When does the finite-range well (1 − r³)²/r first bind in the s wave? Pointwise and averaged bounds

Take H = −∇² − g v(r) (ħ = 1, mass ½) in the continuum in three dimensions, with v(r) = (1 − r³)²/r for r < 1 and v = 0 beyond. Bound states with ℓ = 0 appear at g = g₁, g₂, …. Write the radial function at zero energy as f, and bound g₁ by iterating from f₀ = 1 − r/2. Compare the start 1 − r⁴/5, and the case of ℓ = 1.

Bounds are rounded outwards (lower ones down, upper ones up), and Temple's parameter ρ is rounded down. Errors and gaps come from the printed numbers.

Let h = Gf be the bounded solution of −h″ − 2h′/r = v f on r ≤ 1 with h′(1) = −h(1), which joins on to the radial function 1/r outside. G has a positive kernel and eigenvalues 1/gⱼ, so g₁ lies between the extremes of f/Gf for any positive f (Collatz–Wielandt). Put fₙ₊₁ = Gfₙ.

v f₀ = 1/r − 1/2 − 2r² + r³ + r⁵ − r⁶/2
f₁ = 297/560 − r/2 + r²/12 + r⁴/10 − r⁵/30 − r⁷/56 + r⁸/144
f₀/f₁ has its minimum 1/(297/560) = 560/297 ≈ 1.8855 at r = 0, and has its maximum (1/2)/(61/360) = 180/61 ≈ 2.9508 at r = 1. Indeed f₀ − (560/297)f₁ = r(2367 − 840r − 1008r³ + 336r⁴ + 180r⁶ − 70r⁷)/5346 ≥ 0.
v f₁ = 297/(560r) − 1/2 + r/12 − 297r²/280 + 11r³/10 − r⁴/5 + 297r⁵/560 − 201r⁶/280 + 113r⁷/720 + 19r⁹/140 − 17r¹⁰/360 − r¹²/56 + r¹³/144
f₂ = 16812863/69854400 − 297r/1120 + r²/12 − r³/144 + 297r⁴/5600 − 11r⁵/300 + r⁶/210 − 297r⁷/31360 + 67r⁸/6720 − 113r⁹/64800 − 19r¹¹/18480 + 17r¹²/56160 + r¹⁴/11760 − r¹⁵/34560
f₁/f₂ has its minimum (297/560)/(16812863/69854400) = 37047780/16812863 ≈ 2.2035 at r = 0, and has its maximum (61/360)/(124247/1747200) = 888160/372741 ≈ 2.3828 at r = 1. Then f₃ and f₄ are found in the same way, but not written out.

G is symmetric, so aᵢ₊ⱼ = ∫₀¹ r² v fᵢ fⱼ dr depends only on i + j, and each aₖ/aₖ₊₁ is a Rayleigh quotient above g₁.
a₀ = 1/2 − 1/3 + 1/16 − 2/5 + 1/3 − 1/14 + 1/8 − 1/9 + 1/40 = 131/1008 ≈ 0.1299603
a₁ = 9037669/163363200 ≈ 0.05532255, a₀/a₁ = 63692200/27113007 ≈ 2.349138
a₂ ≈ 0.023819913, a₁/a₂ ≈ 2.322534
a₃ ≈ 0.010276553, a₂/a₃ ≈ 2.317889
a₄ ≈ 0.0044352815, a₃/a₄ ≈ 2.317001

Temple's inequality needs a number ρ ≤ g₂. Here Tr G = ∫₀¹ r v dr = 9/14 ≈ 0.64286, so g₁ ≤ a₁/a₂ ≤ 2.323 gives g₂ ≥ 1/(9/14 − 1/2.323) ≥ 4.7. With ρ = 4.7, g₁ ≥ (ρaₖ₊₁ − aₖ)/(ρaₖ₊₂ − aₖ₊₁) if the numerator is positive, and k = 0 gives about 0.130056/0.0566310. The row for fₙ gives the extremes of fₙ₋₁/fₙ, and then Temple's lower and Rayleigh's upper bound from the unrounded moments up to a₂ₙ, each pair with its relative gap.

iterate | least ratio | greatest | gap/g₁ | Temple | Rayleigh | gap/g₁
f₁ | 1.88 | 2.96 | 47% | 2.296 | 2.3226 | 1.1%
f₂ | 2.20 | 2.383 | 7.9% | 2.31613 | 2.31701 | 0.038%
f₃ | 2.290 | 2.329 | 1.7% | 2.316757 | 2.3167912 | 0.0015%
f₄ | 2.3111 | 2.3190 | 0.34% | 2.3167814 | 2.31678278 | 0.000060%

A validated node count gives 2.316782418 < g₁ < 2.316782419, and g₂ ≈ 11.51. Measured from the middle of that interval, the last step divided the least ratio's error by 4.7 and Rayleigh's by 24. Knowing g₂ ≥ 11.5 would raise Temple's bound at f₂ to 2.3167772, and cut its error from 0.028% to 0.00023%.

Starting instead from f₀ = 1 − r⁴/5:
v f₀ = 1/r − 2r² − r³/5 + r⁵ + 2r⁶/5 − r⁹/5
f₁ = 4887/7700 − r/2 + r⁴/10 + r⁵/150 − r⁷/56 − r⁸/180 + r¹¹/660
f₀/f₁ has its minimum 1/(4887/7700) = 7700/4887 ≈ 1.5756 at r = 0, and has its maximum (4/5)/(79/360) = 288/79 ≈ 3.6456 at r = 1. Indeed f₀ − (7700/4887)f₁ = r(346500 − 157266r³ − 4620r⁴ + 12375r⁶ + 3850r⁷ − 1050r¹⁰)/439830 ≥ 0.
v f₁ = 4887/(7700r) − 1/2 − 4887r²/3850 + 11r³/10 + r⁴/150 + 4887r⁵/7700 − 201r⁶/280 − 17r⁷/900 + 19r⁹/140 + 191r¹⁰/9900 − r¹²/56 − 17r¹³/1980 + r¹⁶/660
f₂ = 20919119/69854400 − 4887r/15400 + r²/12 + 4887r⁴/77000 − 11r⁵/300 − r⁶/6300 − 4887r⁷/431200 + 67r⁸/6720 + 17r⁹/81000 − 19r¹¹/18480 − 191r¹²/1544400 + r¹⁴/11760 + 17r¹⁵/475200 − r¹⁸/225720
f₁/f₂ has its minimum (4887/7700)/(20919119/69854400) = 44334864/20919119 ≈ 2.1193 at r = 0, and has its maximum (79/360)/(3731173/41496000) = 27318200/11193519 ≈ 2.4405 at r = 1.
a₀ = 1/2 − 2/5 − 1/15 + 1/8 + 4/45 + 1/250 − 1/30 − 2/325 + 1/400 = 50131/234000 ≈ 0.2142350
a₁ ≈ 0.08820602, a₀/a₁ ≈ 2.428803
a₂ ≈ 0.03776200, a₁/a₂ ≈ 2.335841
So a₁/a₂ gives g₁ ≤ 2.336, an error of 0.83% instead of 0.25%, and f₁/f₂ lies between 2.11 and 2.45, a gap of 15% instead of 7.9%.

For ℓ = 1, the radial function is r f, −h″ − 4h′/r = v f with h′(1) = −3h(1), and aᵢ₊ⱼ = ∫₀¹ r⁴ v fᵢ fⱼ dr. From f₀ = 1 − 3r/4:
v f₀ = 1/r − 3/4 − 2r² + 3r³/2 + r⁵ − 3r⁶/4
f₁ = 177/1120 − r/4 + 3r²/40 + r⁴/14 − 3r⁵/80 − r⁷/70 + 3r⁸/352
f₀/f₁ has its minimum 1/(177/1120) = 1120/177 ≈ 6.3277 at r = 0, and has its maximum (1/4)/(69/6160) = 1540/69 ≈ 22.319 at r = 1.
v f₁ = 177/(1120r) − 1/4 + 3r/40 − 177r²/560 + 4r³/7 − 3r⁴/16 + 177r⁵/1120 − 57r⁶/140 + 279r⁷/1760 + r⁹/10 − 3r¹⁰/55 − r¹²/70 + 3r¹³/352
f₂ = 9563/517440 − 177r/4480 + r²/40 − r³/240 + 177r⁴/15680 − r⁵/70 + r⁶/288 − 177r⁷/78400 + 57r⁸/12320 − 31r⁹/21120 − r¹¹/1540 + r¹²/3300 + r¹⁴/16660 − r¹⁵/31680
f₁/f₂ has its minimum (177/1120)/(9563/517440) = 81774/9563 ≈ 8.5511 at r = 0, and has its maximum (69/6160)/(113983/131947200) = 1477980/113983 ≈ 12.967 at r = 1.
a₀ = 1/4 − 3/10 + 3/32 − 2/7 + 3/8 − 1/8 + 1/10 − 3/22 + 3/64 = 457/24640 ≈ 0.01854708
a₁ ≈ 0.0015169938, a₀/a₁ ≈ 12.22621
a₂ ≈ 0.00013249496, a₁/a₂ ≈ 11.44945
a₃ ≈ 0.000011819434, a₂/a₃ ≈ 11.20992
a₄ ≈ 1.0624647×10⁻⁶, a₃/a₄ ≈ 11.12454
Tr G² = 9/880 ≈ 0.010227 and g₁ ≤ a₁/a₂ ≤ 11.45 allow ρ = 19.6. Temple's quotient at f₂ is about 0.0000991660/(9.00487×10⁻⁶), so the moments give 11.012 ≤ g₁ ≤ 11.125, while f₁/f₂ lies between 8.5 and 13.0. These gaps are 1.0% and 41% of the node count's g₁ ≈ 11.07.